Quantum Max Cut on a pair of 6-rings joined through a linking site

On 13 qubits, hᵢⱼ = (1 − SWAPᵢⱼ)/2 projects on a singlet. Bound the top eigenvalue λ of Σ hᵢⱼ over the 14 edges 1–2, 1–6, 1–13, 2–3, 3–4, 4–5, 5–6, 7–8, 7–12, 7–13, 8–9, 9–10, 10–11, 11–12.

Bounds are rounded outwards (lower ones down, upper ones up). Percentages come from the printed bounds, and the share of λ that the matching achieves is rounded down.

Any state's score bounds λ from below. A maximum cut, {1,3,5,7,9,11} | {2,4,6,8,10,12,13}, takes every edge, and scores 14/2 as a product state. Singlets on the matching 1–13, 2–3, 4–5, 7–12, 8–9, 10–11 leave 1/4 on the other edges, and score 6 + 8/4 = 8.

From above, a star of d edges has Σh ≤ (d+1)/2, so the positive parts of 2⟨h⟩ − 1 form a fractional matching. Its dual, yᵢ + yⱼ ≥ 1 with y = 1 on {1,3,5,7,9,11} (0 elsewhere), gives λ ≤ (14 + 6)/2 = 10.

Squares of Hermitian operators are nonnegative, and expand by h² = h and {hᵢⱼ, hᵢₖ} = (hᵢⱼ + hᵢₖ − hⱼₖ)/2. Images are under the 8 symmetries generated by (8 12)(9 11), (2 6)(3 5) and (1 7)(2 8)(3 9)(4 10)(5 11)(6 12).
  (2 − (h₁,₂ + h₁,₆ + h₁,₁₃))² = 4 − 2(h₁,₂ + h₁,₆ + h₁,₁₃) − 0.5(h₂,₆ + h₂,₁₃ + h₆,₁₃), weight 3, 2 images
  (3 − 2(h₂,₃ + h₃,₄))² = 9 − 6(h₂,₃ + h₃,₄) − 2h₂,₄, weight 1, 4 images
The weighted sum is ≥ 0, with constant 2×3×4 + 4×9 = 60. Dropping non-edges, each coefficient of −h should reach 6:
  1–2, 1–6, 7–8, 7–12: 3×2 = 6
  1–13, 7–13: 3×2 = 6
  2–3, 5–6, 8–9, 11–12: 6
  3–4, 4–5, 9–10, 10–11: 6
So λ ≤ 60/6 = 10.

Diagonalization certifies 9.5206 ≤ λ ≤ 9.5207. Measured from the lower end, the stars are 5.0% off and these squares 5.0%. At level k of a hierarchy, a semidefinite program finds the best sum of squares of degree-k polynomials in Paulis or swaps:
  Pauli level 1 (23 moments): λ ≤ 14.0001, 47% off
  swap level 1 (426 moments, 0.2 s): λ ≤ 9.6420, 1.3% off
  Pauli level 2 (426 moments, 0.4 s): λ ≤ 9.5436, 0.24% off
  swap level 1 plus products of two edges (891 moments, 1 s): λ ≤ 9.5231, 0.026% off

Uncertified ⟨h⟩ at swap level 1 (in brackets, the top eigenstate), for one edge of each symmetry class: 0.63 (0.64) on 1–2, 0.67 (0.62) on 1–13, 0.75 (0.74) on 2–3, 0.69 (0.70) on 3–4.

Total spin 13/2 scores 0. For each lower total spin S, the top eigenvalue, and its bound from swap level 1 with ⟨hS²⟩ = S(S+1)⟨h⟩ imposed:
  S = 11/2, irrep [12,1], dimension 13 − 1 = 12: x/2 ≈ 2.338, where x³ − 9x² + 23x − 13 = 0; bound 2.399
  S = 9/2, irrep [11,2], dimension 78 − 13 = 65: 4.435; bound 4.731
  S = 7/2, irrep [10,3], dimension 286 − 78 = 208: 6.194; bound 6.739
  S = 5/2, irrep [9,4], dimension 715 − 286 = 429: 7.865; bound 8.222
  S = 3/2, irrep [8,5], dimension 1287 − 715 = 572: 8.796; bound 9.217
  S = 1/2, irrep [7,6], dimension 1716 − 1287 = 429: 9.521; bound 9.640
Only S = 1/2 has a bound reaching λ.

By the printed squares alone, the matching achieves 8/10 ≥ 80.0% of λ.